Which importance score picks the best cubic operators

Example 1: the molecule H₂OS (SMILES O=[SH2]), in 6-31G

The molecule H₂OS (SMILES O=[SH2]). Its nuclei are fixed at these points, in Å:
O 1.038 0.066 0
S −0.406 −0.13 0
H3 −0.903 0.772 −0.971
H4 −0.903 0.772 0.971
We keep 14 electrons in 20 localized RHF/6-31G orbitals, and freeze 12 core electrons. Filled in Hartree–Fock: 1 = s(O), 2 = p(O), 3 = pz(O), 4 = σ(O–S), 5 = sp(S), 6 = σ(S–H3), 7 = σ(S–H4). Empty: 8 = σ*(O–S), 9 = σ*(S–H3), 10 = σ*(S–H4). Outer (empty, and beyond the valence shells): 11–14 = s, px, py, pz on O; 15–18 = s, px, py, pz on S; 19 = s on H3; 20 = s on H4.

H is the Hamiltonian in these orbitals, defined by its integrals rounded to doubles, and E₀ is its lowest singlet energy, in this finite basis and not the continuum. Energies are in millihartree, measured from the Hartree–Fock energy, rounded to −473.27248 hartree. Hartree–Fock means the solution that our iterations reach, which need not be the lowest. Bounds are proved, rounding errors included, and other numbers are only computed. The bounds are rounded outwards, and the windows between them come from the printed numbers. A solve can stop short of its optimum, usually by under 0.1 millihartree, so two solves of the same program can differ slightly.

A lower bound L comes from a semidefinite program that writes H − L as a sum of squares, plus terms that vanish at this electron number and spin. The P, Q and G conditions supply the squares O†O in which O is a sum of terms a_p a_q (P), of terms a†_p a†_q (Q), or of terms a†_p a_q and a constant (G). The T2′ condition supplies (C + u)†(C + u) + (C + v)(C + v)†, whose three-body parts cancel. Here C is a sum of cubic terms a†_p a_q a_r, and u and v are sums of single annihilators. We use the doublet part of T2′, in which C has spin ½ and is a sum of terms E_pq a_r, where E_pq = a†_p↑ a_q↑ + a†_p↓ a_q↓. The dual program minimizes the energy over one- and two-electron density matrices that give the vanishing terms a zero mean and no allowed square a negative one. No real state need have these relaxed density matrices. A square's mean is a quadratic form in its coefficients, so each condition says that this form's matrix has no negative eigenvalue. To write it, we normal-order the terms with respect to Hartree–Fock, and count distinct products of spin-orbital operators as orthonormal.

An upper bound comes from a trial state, for which we try two or more choices of orbitals and starting point, suggested by a rough solve with T2′, and keep the most promising. Apart from the bound, we compute the state's second-order perturbation correction, from a random sample of its terms if there are too many to sum.

A selected-CI trial state of about 1 million determinants in localized orbitals gives E₀ ≤ −214.6, and second-order perturbation theory would lower its energy by 0.71. P, Q and G give E₀ ≥ −268.4, so the window between the bounds is 53.8 wide.

The whole T2′ matrix has rows for 20³ = 8000 index triples pqr. It gives E₀ ≥ −217.1, a window of 2.5. We now start from no triples, and add them in batches. In each round every score below proposes the remaining triples that it ranks highest, we solve with each proposal, and we keep the one that gains most. The batches' sizes are drawn at random, first as 2% to 4% of all triples and then as 45% to 90% of those that we have, and rounded to one figure. We stop once we have 97% of the whole matrix's gain, or when the next batch, before rounding, would take us past 70% of its triples. The triples pqr and prq go together, with the larger of their scores. We work out the scores with energies in hartree, and add 10⁻⁷ d_p d_q d_r to break ties. Here d_p is how far the trial state's occupation of p lies from Hartree–Fock's, and Γ_ps,qr = Σ_στ ⟨a†_pσ a†_sτ a_rτ a_qσ⟩ is the two-electron density matrix.
- product: d_p d_q d_r.
- occupied annihilators: how many of q and r are occupied in Hartree–Fock.
- integrals: the sum of (pq|sr)² over s ≠ r.
- amplitudes: the sum over s of the squared first-order amplitude (pq|sr)/(|f_p − f_q| + |f_s − f_r|), with f the diagonal of the spin-averaged Fock matrix, when q and r are occupied and p and s empty or the reverse.
- trial Γ: the sum of Γ_ps,qr² over s in the trial state, for p and s different from q and r.
- random: a random number.

In order of the orbitals, d = 0.019, 0.040, 0.048, 0.033, 0.023, 0.036, 0.036, 0.040, 0.062, 0.062, 0.009, 0.006, 0.015, 0.014, 0.006, 0.004, 0.006, 0.004, 0.003, 0.003.

Before trying a change, we find the lowest and the fifth-lowest eigenvalue of the enlarged T2′ matrix at the present relaxed density matrices, in thousandths. A negative eigenvalue is a violation, and any above −0.05 is shown as 0. For each proposal we also give its two highest triples, and its commonest patterns. A pattern such as e†ff says that p is an empty valence orbital and q and r are filled, and o is outer.

Round 1, with a batch of at most 300 triples.
score | highest triples | patterns | lowest eigenvalue | fifth
product | (10,10,10) (9,10,10) | e†fe 30%, f†fe 29%, f†ee 15% | −10.1 | −5.3
occupied annihilators | (10,3,3) (9,3,3) | f†ff 57%, e†ff 42% | −6.3 | −1.1
integrals | (1,8,1) (2,8,2) | f†fo 19%, o†fo 14%, f†ff 13% | −2.6 | −1.0
amplitudes | (9,6,6) (10,7,7) | f†eo 26%, e†ff 22%, o†ff 21% | −4.6 | −2.8
trial Γ | (6,9,9) (7,10,10) | e†ff 27%, f†eo 25%, o†ff 19% | −5.7 | −3.0
random | (1,17,15) (20,15,6) | o†fo 19%, o†oo 12%, f†fo 11% | 0 | 0
Gains (here and below, from the unrounded bounds), largest first: amplitudes 2.7, trial Γ 1.9, product 1.1, integrals 1.1, occupied annihilators 0.87, random 0.00.
The best proposal makes 300 triples and gives E₀ ≥ −265.7, a window of 51.1.

Round 2, with a batch of at most 200 triples.
score | highest triples | patterns | lowest eigenvalue | fifth
product | (10,10,10) (9,10,10) | e†fe 44%, f†fe 32%, e†ee 13% | −9.3 | −4.7
occupied annihilators | (10,6,3) (9,7,3) | f†ff 72%, e†ff 28% | −6.1 | −4.5
integrals | (1,8,1) (2,8,2) | f†fo 19%, f†ff 18%, o†fo 16% | −6.1 | −3.6
amplitudes | (5,18,15) (7,8,8) | f†eo 33%, o†ff 25%, e†ff 21% | −5.5 | −4.4
trial Γ | (8,3,1) (1,10,8) | f†eo 29%, o†ff 18%, e†ff 15% | −5.0 | −3.8
random | (16,14,7) (4,10,4) | o†fo 24%, e†fo 12%, o†oo 10% | −2.1 | −0.9
Gains, largest first: amplitudes 6.5, integrals 6.1, trial Γ 5.1, occupied annihilators 4.2, product 3.8, random 1.0.
The best proposal makes 499 triples and gives E₀ ≥ −259.2, a window of 44.6.

Round 3, with a batch of at most 300 triples.
score | highest triples | patterns | lowest eigenvalue | fifth
product | (10,10,10) (9,10,10) | f†fe 41%, e†fe 33% | −9.6 | −7.0
occupied annihilators | (10,6,3) (9,7,3) | f†ff 85%, e†ff 13% | −7.7 | −5.5
integrals | (1,8,1) (2,8,2) | f†fo 23%, o†fo 17%, f†ff 14% | −7.9 | −5.4
amplitudes | (3,16,14) (6,18,16) | o†ff 34%, f†eo 32%, f†oo 27% | −4.5 | −2.6
trial Γ | (9,5,2) (10,5,2) | f†eo 23%, o†ff 22%, f†fe 10% | −4.9 | −2.9
random | (11,9,9) (12,15,6) | o†fo 19%, o†oo 15%, f†fo 12% | −4.0 | −2.6
Gains, largest first: integrals 11.8, occupied annihilators 7.0, product 6.5, amplitudes 6.4, trial Γ 5.7, random 3.3.
The best proposal makes 799 triples and gives E₀ ≥ −247.4, a window of 32.8.

Round 4, with a batch of at most 400 triples.
score | highest triples | patterns | lowest eigenvalue | fifth
product | (9,10,10) (10,10,9) | f†fe 39%, e†fe 26%, f†ff 15% | −6.6 | −5.0
occupied annihilators | (10,6,3) (9,7,3) | f†ff 73%, o†ff 17%, e†ff 10% | −5.5 | −3.5
integrals | (11,12,1) (8,16,8) | f†fo 16%, o†fo 16%, f†ff 14% | −4.9 | −2.7
amplitudes | (3,16,14) (6,18,16) | f†eo 33%, o†ff 31%, f†oo 26% | −3.7 | −2.6
trial Γ | (9,5,2) (10,5,2) | o†ff 30%, f†eo 28%, f†oo 14% | −3.6 | −2.4
random | (19,3,1) (11,15,7) | o†fo 18%, f†fo 16%, o†oo 15% | −1.7 | −0.9
Gains, largest first: amplitudes 9.2, trial Γ 8.4, integrals 7.3, product 6.9, occupied annihilators 6.7, random 2.4.
The best proposal makes 1198 triples and gives E₀ ≥ −238.2, a window of 23.6.

Round 5, with a batch of at most 600 triples.
score | highest triples | patterns | lowest eigenvalue | fifth
product | (9,10,10) (10,10,9) | f†fe 36%, f†ff 23%, e†fe 19% | −8.7 | −6.7
occupied annihilators | (2,3,3) (3,6,3) | f†ff 50%, o†ff 42% | −6.0 | −4.0
integrals | (11,12,1) (8,16,8) | o†fo 18%, f†fo 14%, f†ff 12% | −6.3 | −4.1
amplitudes | (3,18,11) (12,6,4) | f†oo 44%, o†ff 33%, f†eo 21% | −1.6 | −1.0
trial Γ | (8,10,4) (8,9,4) | o†ff 23%, f†oo 19%, f†eo 16% | −3.7 | −2.5
random | (1,19,16) (20,15,12) | o†fo 20%, o†oo 17%, f†fo 11% | −2.2 | −1.4
Gains, largest first: integrals 8.5, product 7.3, occupied annihilators 6.9, trial Γ 6.8, amplitudes 3.5, random 3.0.
The best proposal makes 1797 triples and gives E₀ ≥ −229.7, a window of 15.1.

Round 6, with a batch of at most 1000 triples.
score | highest triples | patterns | lowest eigenvalue | fifth
product | (9,10,10) (10,9,9) | f†ff 23%, f†fe 21%, o†fe 10% | −5.3 | −3.7
occupied annihilators | (2,3,3) (6,3,3) | o†ff 25%, f†ff 23%, f†fe 21% | −5.0 | −3.4
integrals | (2,9,4) (2,10,4) | o†oo 17%, o†fo 13%, f†fo 11% | −3.5 | −2.6
amplitudes | (3,18,11) (12,6,4) | f†oo 52%, o†ff 25%, f†eo 15% | −2.8 | −1.7
trial Γ | (2,9,3) (2,10,3) | f†oo 23%, o†ff 19%, f†eo 13% | −3.1 | −1.9
random | (16,12,12) (18,17,8) | o†fo 20%, o†oo 14%, f†fo 14% | −1.8 | −1.2
Gains, largest first: occupied annihilators 7.0, trial Γ 6.4, product 6.0, integrals 6.0, amplitudes 4.7, random 3.1.
The best proposal makes 2796 triples and gives E₀ ≥ −222.7, a window of 8.1.

Round 7, with a batch of at most 2000 triples.
score | highest triples | patterns | lowest eigenvalue | fifth
product | (9,10,10) (10,9,9) | f†fo 31%, e†fo 14%, o†fe 14% | −1.5 | −1.2
occupied annihilators | (10,15,3) (15,10,3) | f†fo 38%, o†fo 32%, e†fo 15% | −1.4 | −1.1
integrals | (8,13,1) (13,8,1) | o†fo 19%, o†oo 16%, f†fo 14% | −1.6 | −1.3
amplitudes | (3,18,11) (2,16,11) | f†oo 26%, f†fo 22%, e†fo 12% | −1.4 | −1.0
trial Γ | (3,20,8) (3,19,8) | f†fo 24%, f†oo 24%, o†fo 14% | −1.4 | −1.0
random | (17,18,17) (3,15,12) | o†fo 24%, o†oo 17%, f†fo 15% | −1.0 | −0.8
Gains, largest first: integrals 4.4, trial Γ 4.2, product 4.1, amplitudes 4.1, occupied annihilators 3.6, random 2.8.
The best proposal makes 4795 triples and gives E₀ ≥ −218.3, a window of 3.7.

So 60% of the triples gain 50.1 of the possible 51.3, or 98%.

Example 2: silanol with its H3–O–Si–H4 dihedral at 150°, in 6-31G

The definitions and methods carry over from above, with every symbol now referring to this example.

Silanol (H₄OSi, SMILES O[SiH3]), turned about its O–Si bond so that the dihedral H3–O–Si–H4 is 150° (from 60°). Its nuclei are fixed at these points, in Å:
O 0.059 −0.083 1.089
Si 0.02 0.033 −0.532
H3 −0.728 −0.03 1.622
H4 1.266 0.618 −1.03
H5 −1.13 0.9 −0.73
H6 −0.155 −1.29 −1.133
We keep 14 electrons in 24 localized RHF/6-31G orbitals, and freeze 12 core electrons. Filled in Hartree–Fock: 1 = sp(O), 2 = p(O), 3 = σ(O–Si), 4 = σ(O–H3), 5 = σ(Si–H4), 6 = σ(Si–H5), 7 = σ(Si–H6). Empty: 8 = σ*(O–Si), 9 = σ*(O–H3), 10 = σ*(Si–H4), 11 = σ*(Si–H5), 12 = σ*(Si–H6). Outer (empty, and beyond the valence shells): 13–16 = s, px, py, pz on O; 17–20 = s, px, py, pz on Si; 21 = s on H3; 22 = s on H4; 23 = s on H5; 24 = s on H6.

Energies are in millihartree, measured from the Hartree–Fock energy, rounded to −366.03366 hartree.

A selected-CI trial state of about 1 million determinants in localized orbitals gives E₀ ≤ −198.5, and second-order perturbation theory would lower its energy by 1.1. P, Q and G give E₀ ≥ −247.5, so the window between the bounds is 49.0 wide.

The whole T2′ matrix has rows for 24³ = 13824 index triples pqr. It gives E₀ ≥ −200.8, a window of 2.3. We now start from no triples, and add them in batches.
- discrepancy: the sum over s of the squared difference between the present relaxed Γ_ps,qr and the trial state's.
- eigenvectors: the squared coefficient of the triple in the ten lowest eigenvectors of the whole T2′ matrix at the present relaxed density matrices, each weighted by the size of its eigenvalue, and averaged over pqr and prq.
- weighted eigenvectors: the triple's diagonal element in the whole T2′ matrix at the present relaxed density matrices, times its squared coefficient in the ten lowest eigenvectors, each weighted by the size of its eigenvalue, and averaged over pqr and prq.

In order of the orbitals, d = 0.021, 0.025, 0.022, 0.027, 0.028, 0.027, 0.027, 0.019, 0.023, 0.025, 0.024, 0.026, 0.005, 0.010, 0.016, 0.007, 0.002, 0.003, 0.003, 0.002, 0.002, 0.003, 0.003, 0.003.

Round 1, with a batch of at most 400 triples.
score | highest triples | patterns | lowest eigenvalue | fifth
product | (5,5,5) (5,7,5) | f†fe 33%, f†ff 30%, e†ff 17% | −11.3 | −7.1
trial Γ | (10,5,5) (5,10,10) | e†ff 25%, f†eo 22%, f†ee 19% | −9.5 | −3.2
discrepancy | (1,2,1) (12,2,1) | e†ff 36%, f†ee 26%, f†ff 19% | −13.9 | −10.7
eigenvectors | (7,7,7) (7,12,7) | f†ff 31%, e†fe 28%, f†fe 24% | −12.0 | −9.6
weighted eigenvectors | (12,7,7) (7,12,12) | e†ff 33%, f†ee 30% | −15.8 | −11.8
random | (16,21,4) (6,10,7) | o†fo 16%, o†oo 12%, o†eo 11% | 0 | 0
Gains (here and below, from the unrounded bounds), largest first: weighted eigenvectors 6.4, discrepancy 5.4, trial Γ 4.2, eigenvectors 2.9, product 2.4, random 0.00.
The best proposal makes 399 triples and gives E₀ ≥ −241.1, a window of 42.6.

Round 2, with a batch of at most 200 triples.
score | highest triples | patterns | lowest eigenvalue | fifth
product | (7,5,5) (6,5,5) | f†fe 42%, f†ff 40% | −3.7 | −2.0
trial Γ | (15,2,1) (15,4,2) | o†ff 33%, f†eo 31%, f†oo 15% | −3.3 | −2.0
discrepancy | (1,2,1) (2,2,1) | f†ff 24%, f†fe 22%, o†ff 18% | −5.0 | −3.3
eigenvectors | (4,9,4) (9,9,4) | f†ff 37%, f†fe 28%, e†fe 16% | −6.1 | −4.1
weighted eigenvectors | (15,4,2) (4,9,4) | f†eo 41%, f†oo 15%, o†ff 12% | −6.7 | −4.5
random | (23,15,10) (14,20,3) | o†oo 17%, o†eo 14%, o†fo 12% | −1.1 | −0.5
Gains, largest first: weighted eigenvectors 6.3, trial Γ 5.4, discrepancy 3.6, eigenvectors 3.4, product 1.4, random 0.48.
The best proposal makes 598 triples and gives E₀ ≥ −234.9, a window of 36.4.

Round 3, with a batch of at most 500 triples.
score | highest triples | patterns | lowest eigenvalue | fifth
product | (7,5,5) (6,5,5) | f†fe 36%, f†ff 30%, e†fe 20% | −2.9 | −2.3
trial Γ | (23,6,6) (24,7,7) | f†eo 31%, o†ff 28%, f†oo 16% | −3.9 | −2.5
discrepancy | (1,2,1) (2,2,1) | o†ff 29%, f†eo 24%, f†fe 16% | −4.9 | −3.2
eigenvectors | (15,15,2) (3,4,3) | f†ff 31%, f†fe 27%, e†fe 22% | −4.5 | −3.4
weighted eigenvectors | (3,13,13) (3,16,15) | f†eo 41%, f†oo 17%, o†ff 11% | −6.4 | −4.0
random | (3,24,1) (4,23,4) | o†fo 14%, o†oo 12% | −1.3 | −0.9
Gains, largest first: trial Γ 10.0, weighted eigenvectors 9.7, discrepancy 8.2, eigenvectors 5.3, product 2.8, random 2.0.
The best proposal makes 1097 triples and gives E₀ ≥ −224.8, a window of 26.3.

Round 4, with a batch of at most 800 triples.
score | highest triples | patterns | lowest eigenvalue | fifth
product | (7,5,5) (6,5,5) | f†fe 39%, f†ff 28%, e†fe 21% | −3.4 | −3.0
trial Γ | (1,18,15) (24,7,3) | f†eo 37%, o†ff 25%, f†oo 19% | −3.7 | −1.9
discrepancy | (1,2,1) (2,2,1) | o†ff 31%, f†oo 17%, f†eo 16% | −4.1 | −2.7
eigenvectors | (3,4,3) (1,4,1) | f†fe 26%, f†ff 24%, e†fe 18% | −5.2 | −4.0
weighted eigenvectors | (2,16,16) (4,15,15) | f†eo 20%, f†ff 20%, f†fe 16% | −6.1 | −4.1
random | (22,20,7) (3,23,19) | o†fo 19%, o†oo 16%, o†eo 12% | −1.4 | −1.0
Gains, largest first: weighted eigenvectors 9.8, discrepancy 8.6, trial Γ 7.9, eigenvectors 7.7, product 4.6, random 2.7.
The best proposal makes 1897 triples and gives E₀ ≥ −215.0, a window of 16.5.

Round 5, with a batch of at most 1000 triples.
score | highest triples | patterns | lowest eigenvalue | fifth
product | (4,5,5) (6,7,5) | f†fe 33%, e†fe 23%, f†ff 13% | −1.9 | −1.4
trial Γ | (1,18,15) (24,7,3) | f†eo 28%, o†ff 25%, f†oo 20% | −1.6 | −1.1
discrepancy | (16,7,2) (4,11,4) | o†ff 32%, f†oo 24%, f†fo 16% | −1.5 | −1.1
eigenvectors | (5,11,6) (7,11,6) | e†fo 16%, o†fo 15%, f†fe 11% | −2.3 | −1.9
weighted eigenvectors | (6,8,6) (5,16,16) | f†eo 18%, f†oo 13%, o†ff 11% | −2.8 | −1.9
random | (13,23,15) (8,17,14) | o†fo 16%, o†oo 15%, o†eo 14% | −0.8 | −0.7
Gains, largest first: weighted eigenvectors 5.9, eigenvectors 5.2, trial Γ 5.1, discrepancy 4.3, product 2.7, random 2.1.
The best proposal makes 2897 triples and gives E₀ ≥ −209.1, a window of 10.6.

Round 6, with a batch of at most 2000 triples.
score | highest triples | patterns | lowest eigenvalue | fifth
product | (4,5,5) (4,7,5) | f†fo 19%, e†fo 14%, o†fe 14% | −1.2 | −1.0
trial Γ | (6,24,18) (1,19,14) | f†oo 27%, o†ff 13%, f†fo 11% | −1.1 | −0.9
discrepancy | (18,7,3) (7,18,14) | f†oo 29%, f†fo 25%, o†ff 13% | −1.0 | −0.8
eigenvectors | (21,21,8) (21,21,1) | o†fo 23%, e†fo 21%, o†eo 14% | −1.7 | −1.5
weighted eigenvectors | (15,8,3) (11,18,6) | o†fe 12%, e†fo 10% | −1.7 | −1.5
random | (24,14,1) (19,22,20) | o†fo 19%, o†oo 16%, o†eo 13% | −0.9 | −0.7
Gains, largest first: weighted eigenvectors 5.4, eigenvectors 5.0, trial Γ 4.3, discrepancy 3.4, product 3.3, random 2.5.
The best proposal makes 4896 triples and gives E₀ ≥ −203.8, a window of 5.3.

Round 7, with a batch of at most 3000 triples.
score | highest triples | patterns | lowest eigenvalue | fifth
product | (5,7,4) (7,5,4) | f†fo 30%, e†fo 17%, o†fe 17% | −0.6 | −0.4
trial Γ | (3,16,4) (14,5,5) | f†fo 20%, o†fo 17%, f†oo 16% | −0.6 | −0.5
discrepancy | (21,7,2) (15,7,4) | f†fo 22%, o†fo 17%, f†oo 16% | −0.7 | −0.5
eigenvectors | (18,18,7) (9,13,3) | o†fo 36%, o†eo 25%, e†fo 18% | −0.8 | −0.7
weighted eigenvectors | (18,12,12) (9,13,3) | o†fo 22%, e†fo 14%, o†eo 14% | −0.9 | −0.7
random | (18,14,10) (13,12,6) | o†fo 21%, o†oo 19%, o†eo 14% | −0.5 | −0.4
Gains, largest first: weighted eigenvectors 2.5, discrepancy 2.1, eigenvectors 2.0, trial Γ 1.9, product 1.5, random 1.4.
The best proposal makes 7896 triples and gives E₀ ≥ −201.3, a window of 2.8.

So 57% of the triples gain 46.2 of the possible 46.7, or 99%.

Example 3: ethanethiol with its C1–H6 bond stretched to 1.50 Å, in the valence orbitals of 6-31G

The definitions and methods carry over from above, with every symbol now referring to this example.

Ethanethiol (C₂H₆S, SMILES CCS, with its heavy atoms numbered from the left), with its C1–H6 bond stretched from 1.09 to 1.50 Å. Its nuclei are fixed at these points, in Å:
C1 0.062 0.351 −1.617
C2 −0.08 −0.667 −0.503
S 0.086 0.092 1.153
H4 1.014 0.87 −1.537
H5 0.018 −0.149 −2.582
H6 −1.041 1.365 −1.553
H7 0.716 −1.41 −0.545
H8 −1.043 −1.176 −0.542
H9 −0.938 0.933 1.024
We keep 20 electrons in 18 localized RHF/6-31G valence orbitals, freeze 14 core electrons and leave out everything beyond the span of the intrinsic atomic orbitals (built on a minimal ANO-RCC basis). Filled in Hartree–Fock: 1 = σ(C1–C2), 2 = σ(C1–H4), 3 = σ(C1–H5), 4 = σ(C1–H6), 5 = σ(C2–S), 6 = σ(C2–H7), 7 = σ(C2–H8), 8 = sp(S), 9 = p(S), 10 = σ(S–H9). Empty: 11 = σ*(C1–C2), 12 = σ*(C1–H4), 13 = σ*(C1–H5), 14 = σ*(C1–H6), 15 = σ*(C2–S), 16 = σ*(C2–H7), 17 = σ*(C2–H8), 18 = σ*(S–H9).

Energies are in millihartree, measured from the Hartree–Fock energy, rounded to −476.60851 hartree.

A selected-CI trial state of about 1 million determinants in localized orbitals gives E₀ ≤ −184.6, and second-order perturbation theory would lower its energy by 0.08. P, Q and G give E₀ ≥ −240.5, so the window between the bounds is 55.9 wide.

The whole T2′ matrix has rows for 18³ = 5832 index triples pqr. It gives E₀ ≥ −186.0, a window of 1.4. We now start from no triples, and add them in batches.
- least change: the least of d_p, d_q and d_r.
- median change: the median of d_p, d_q and d_r.
- occupied indices: how many of p, q and r are occupied in Hartree–Fock.
- exchange: the exchange integral (pq|qp) times d_r.
- relaxed Γ: the sum of Γ_ps,qr² over s in the present relaxed density matrices, for p and s different from q and r.
- eigenvectors: the squared coefficient of the triple in the ten lowest eigenvectors of the whole T2′ matrix at the present relaxed density matrices, each weighted by the size of its eigenvalue, and averaged over pqr and prq.

In order of the orbitals, d = 0.026, 0.023, 0.023, 0.062, 0.031, 0.024, 0.024, 0.008, 0.002, 0.026, 0.026, 0.023, 0.023, 0.063, 0.036, 0.023, 0.023, 0.030.

A pattern such as e†ff says that p is an empty valence orbital and q and r are filled.

Round 1, with a batch of at most 200 triples.
score | highest triples | patterns | lowest eigenvalue | fifth
least change | (14,14,14) (4,14,14) | e†fe 29%, e†ee 28%, f†fe 16% | −5.7 | −1.2
median change | (14,14,14) (4,14,14) | f†fe 26%, e†fe 24%, f†ff 14% | −6.3 | −4.3
product | (14,14,14) (4,14,14) | e†fe 25%, f†fe 24%, e†ee 16% | −7.0 | −4.4
occupied indices | (4,4,4) (4,5,4) | f†ff 100% | −3.1 | −0.9
exchange | (2,14,2) (1,14,1) | f†fe 33%, f†ff 28%, e†ee 25% | −2.9 | −1.0
relaxed Γ | (14,4,4) (4,14,14) | e†ff 50%, f†ee 50% | −12.5 | −6.1
eigenvectors | (14,4,4) (4,14,14) | e†ee 36%, f†ff 31%, f†fe 13% | −14.8 | −8.2
Gains (here and below, from the unrounded bounds), largest first: relaxed Γ 6.9, eigenvectors 5.6, median change 1.7, product 1.7, exchange 0.28, least change 0.10, occupied indices 0.06.
The best proposal makes 200 triples and gives E₀ ≥ −233.6, a window of 49.0.

Round 2, with a batch of at most 100 triples.
score | highest triples | patterns | lowest eigenvalue | fifth
least change | (14,14,14) (14,14,4) | e†fe 30%, f†fe 22%, e†ee 20% | −4.7 | −2.4
median change | (14,14,14) (14,14,4) | e†fe 32%, e†ee 22%, f†fe 20% | −5.7 | −3.4
product | (14,14,14) (14,14,4) | f†fe 28%, e†fe 24%, e†ee 16% | −6.3 | −3.5
occupied indices | (4,4,4) (4,5,4) | f†ff 100% | −6.0 | −2.0
exchange | (2,14,2) (1,14,1) | f†fe 32%, f†ff 27%, e†ee 25% | −8.4 | −3.0
relaxed Γ | (6,15,14) (3,15,14) | f†ee 54%, e†ff 46% | −7.1 | −4.6
eigenvectors | (14,14,4) (14,14,14) | e†ee 41%, f†ff 32%, e†fe 14% | −8.0 | −5.3
Gains, largest first: relaxed Γ 8.0, eigenvectors 7.9, median change 3.0, exchange 3.0, product 2.7, least change 2.3, occupied indices 1.7.
The best proposal makes 299 triples and gives E₀ ≥ −225.6, a window of 41.0.

Round 3, with a batch of at most 200 triples.
score | highest triples | patterns | lowest eigenvalue | fifth
least change | (14,14,14) (14,14,4) | e†fe 33%, e†ee 32%, f†fe 16% | −7.3 | −4.8
median change | (14,14,14) (14,14,4) | f†fe 28%, e†fe 28%, e†ee 16% | −7.9 | −5.9
product | (14,14,14) (14,14,4) | e†fe 30%, f†fe 25%, e†ee 19% | −7.9 | −6.0
occupied indices | (4,4,4) (4,5,4) | f†ff 100% | −8.4 | −3.6
exchange | (2,14,2) (1,14,1) | f†fe 33%, f†ff 28%, e†ee 25% | −9.7 | −5.0
relaxed Γ | (2,17,14) (6,17,14) | f†ee 57%, e†ff 43% | −8.0 | −5.9
eigenvectors | (4,4,4) (4,14,4) | e†ee 35%, f†ff 34%, e†fe 17% | −12.5 | −7.0
Gains, largest first: relaxed Γ 11.7, eigenvectors 11.2, exchange 7.3, least change 4.5, median change 4.1, product 4.1, occupied indices 3.5.
The best proposal makes 498 triples and gives E₀ ≥ −213.9, a window of 29.3.

Round 4, with a batch of at most 400 triples.
score | highest triples | patterns | lowest eigenvalue | fifth
least change | (14,14,14) (14,14,4) | e†fe 30%, f†fe 28%, e†ee 16% | −11.0 | −7.9
median change | (14,14,14) (14,14,4) | e†fe 34%, f†fe 24%, e†ee 20% | −10.1 | −7.8
product | (14,14,14) (14,14,4) | e†fe 32%, f†fe 26%, e†ee 18% | −11.5 | −8.8
occupied indices | (4,4,4) (4,5,4) | f†ff 100% | −10.5 | −5.3
exchange | (2,14,2) (1,14,1) | f†fe 29%, f†ff 26%, e†fe 23% | −12.3 | −7.8
relaxed Γ | (16,4,4) (4,15,13) | f†ee 50%, e†ff 49% | −5.1 | −4.1
eigenvectors | (4,14,4) (14,14,4) | e†ee 32%, e†fe 24%, f†ff 24% | −17.6 | −10.7
Gains, largest first: exchange 13.4, eigenvectors 13.2, least change 5.9, relaxed Γ 5.7, median change 5.3, occupied indices 4.2, product 4.1.
The best proposal makes 898 triples and gives E₀ ≥ −200.5, a window of 15.9.

Round 5, with a batch of at most 700 triples.
score | highest triples | patterns | lowest eigenvalue | fifth
least change | (15,14,14) (14,15,4) | f†fe 34%, e†fe 23%, f†ff 21% | −3.6 | −2.8
median change | (15,14,14) (5,14,14) | f†fe 29%, e†fe 29%, e†ee 14% | −4.5 | −3.3
product | (15,14,14) (14,15,4) | e†fe 29%, f†fe 26%, e†ee 16% | −4.9 | −3.1
occupied indices | (5,4,4) (1,4,4) | f†ff 100% | −1.9 | −1.4
exchange | (11,16,11) (11,11,3) | f†fe 33%, e†fe 30%, f†ff 16% | −4.3 | −3.3
relaxed Γ | (8,17,15) (16,4,4) | e†ff 48%, f†ee 37% | −3.8 | −2.7
eigenvectors | (15,17,15) (15,16,15) | e†fe 35%, f†fe 31%, e†ee 20% | −6.0 | −5.0
Gains, largest first: relaxed Γ 7.5, eigenvectors 6.6, exchange 6.4, least change 4.2, median change 3.9, product 2.9, occupied indices 2.0.
The best proposal makes 1598 triples and gives E₀ ≥ −193.0, a window of 8.4.

Round 6, with a batch of at most 1000 triples.
score | highest triples | patterns | lowest eigenvalue | fifth
least change | (15,14,14) (15,14,4) | e†fe 32%, f†fe 32%, f†ff 16% | −3.9 | −2.9
median change | (15,14,14) (5,14,14) | e†fe 37%, f†fe 27%, e†ee 23% | −4.1 | −2.8
product | (15,14,14) (15,14,4) | e†fe 32%, f†fe 31%, e†ee 17% | −4.9 | −2.9
occupied indices | (5,4,4) (1,4,4) | f†ff 89%, f†fe 10% | −2.3 | −1.5
exchange | (11,16,11) (11,11,3) | f†fe 35%, e†fe 30%, f†ff 20% | −4.3 | −3.1
relaxed Γ | (13,8,3) (15,8,3) | f†fe 30%, e†fe 26%, e†ff 20% | −3.8 | −2.8
eigenvectors | (4,4,2) (4,4,3) | f†fe 35%, e†fe 28%, f†ff 20% | −5.1 | −4.1
Gains, largest first: eigenvectors 5.4, relaxed Γ 4.8, exchange 4.4, median change 3.5, least change 3.3, product 3.0, occupied indices 2.2.
The best proposal makes 2597 triples and gives E₀ ≥ −187.6, a window of 3.0.

So 45% of the triples gain 52.9 of the possible 54.5, or 97%.